Bazley's bounds for two anyons with statistics parameter 1/3 in a trap, with dipolar repulsion

Two anyons in a plane gain the phase exp(iπα), α = 1/3, on exchange, and their wavefunction vanishes at contact. They have H = ½(p₁² + p₂² + r₁² + r₂²) + V in oscillator units, with V = 80/r³ at distance r. E is the second level with relative angular momentum 2 + α and an unexcited centre of mass.

Bounds are rounded outwards (lower ones down, upper ones up). Gaps come from the printed numbers.

Write the state as f(r) times the free r^(7/3) exp(−r²/4). On f, H = 13/3 + K + V, and means ⟨…⟩ have the weight r^(17/3) exp(−r²/2). Here Krᵏ = k rᵏ − k(k + 14/3) rᵏ⁻², so Kr² = −40/3 + 2r² and Kr⁴ = −(104/3)r² + 4r⁴. ⟨Krᵏ⟩ = 0 and ⟨r⟩ = μ = √2 Γ(23/6)/Γ(10/3) ≈ 2.487298 give ⟨r⁻³⟩ = (9/187)μ, ⟨r⁻¹⟩ = (3/17)μ, ⟨r²⟩ = 20/3, ⟨r³⟩ = (23/3)μ, ⟨r⁴⟩ = 520/9, ⟨r⁵⟩ = (667/9)μ, ⟨r⁶⟩ = 16640/27, ⟨r⁷⟩ = (23345/27)μ, ⟨r⁸⟩ = 632320/81, ⟨r⁹⟩ = (957145/81)μ and ⟨r¹¹⟩ = (44985815/243)μ.

K has eigenfunctions f₀ = 1, f₁ = 1 − (3/20)r² and f₂ = 1 − (3/10)r² + (9/520)r⁴, at 0, 2 and 4, and ⟨f₁²⟩ = ⟨1 − (3/10)r² + (9/400)r⁴⟩ = 1 − 2 + 13/10 = 3/10 and ⟨f₂²⟩ = ⟨1 − (3/5)r² + (81/650)r⁴ − (27/2600)r⁶ + (81/270400)r⁸⟩ = 1 − 4 + 36/5 − 32/5 + 152/65 = 9/65. If P projects on the first n, Schwarz's inequality gives Bazley's V ≥ P(PV⁻¹P)⁻¹P. K plus this smaller operator is an n × n matrix with all other levels untouched, so its levels are lower bounds. V⁻¹ = r³/80 needs
⟨f₀|r³|f₀⟩ = ⟨r³⟩ = (23/3)μ
⟨f₀|r³|f₁⟩ = ⟨r³ − (3/20)r⁵⟩ = (23/3)μ − (667/60)μ = −(69/20)μ
⟨f₁|r³|f₁⟩ = ⟨r³ − (3/10)r⁵ + (9/400)r⁷⟩ = (23/3)μ − (667/30)μ + (4669/240)μ = (391/80)μ
⟨f₀|r³|f₂⟩ = ⟨r³ − (3/10)r⁵ + (9/520)r⁷⟩ = (23/3)μ − (667/30)μ + (4669/312)μ = (207/520)μ
⟨f₁|r³|f₂⟩ = ⟨r³ − (9/20)r⁵ + (81/1300)r⁷ − (27/10400)r⁹⟩ = (23/3)μ − (667/20)μ + (14007/260)μ − (191429/6240)μ = −(1035/416)μ
⟨f₂|r³|f₂⟩ = ⟨r³ − (3/5)r⁵ + (81/650)r⁷ − (27/2600)r⁹ + (81/270400)r¹¹⟩ = (23/3)μ − (667/15)μ + (14007/130)μ − (191429/1560)μ + (8997163/162240)μ = (199617/54080)μ.
Normalized, V⁻¹ ≈ [[0.2384, −0.1958, 0.03326], [−0.1958, 0.5065, −0.3795], [0.03326, −0.3795, 0.8288]], which is inverted before rounding.
For n = 2, inverting and adding K gives [[6.148, 2.377], [2.377, 4.893]], with second eigenvalue 5.5205 + √(0.6275² + 2.377²) ≈ 7.979. Merging all its eigenvalues, 3.062 and 7.979, with the untouched 4, 6, … leaves E − 13/3 ≥ 4.000.
For n = 3, inverting and adding K gives [[7.19440, 3.90516, 1.49954], [3.90516, 7.12520, 2.19022], [1.49954, 2.19022, 6.14928]], with second eigenvalue 5.136 < 6, so E − 13/3 ≥ 5.135.

From above, ⟨1/r³ − (3/20)/r⟩ = (9/187)μ − (9/340)μ = (81/3740)μ and ⟨1/r³ − (3/10)/r + (9/400)r⟩ = (9/187)μ − (9/170)μ + (9/400)μ = (1323/74800)μ give the Ritz matrix [[9.577, 7.868], [7.868, 13.732]], with second eigenvalue 11.6545 + √(2.0775² + 7.868²) ≈ 19.792. Here are the bounds on E − 13/3, with gaps relative to V's shift of this level, about 3.31.
n | lower | upper | gap
2 | 4.000 | 19.792 | 477%
3 | 5.135 | 6.300 | 35%
4 | 5.303 | 5.315 | 0.36%
8 | 5.31129 | 5.31159 | 0.0091%
16 | 5.3113926 | 5.3113973 | 0.00014%
32 | 5.3113958202 | 5.3113958253 | 1.5×10⁻⁷%
Altogether 9.6447291535 ≤ E ≤ 9.6447291587.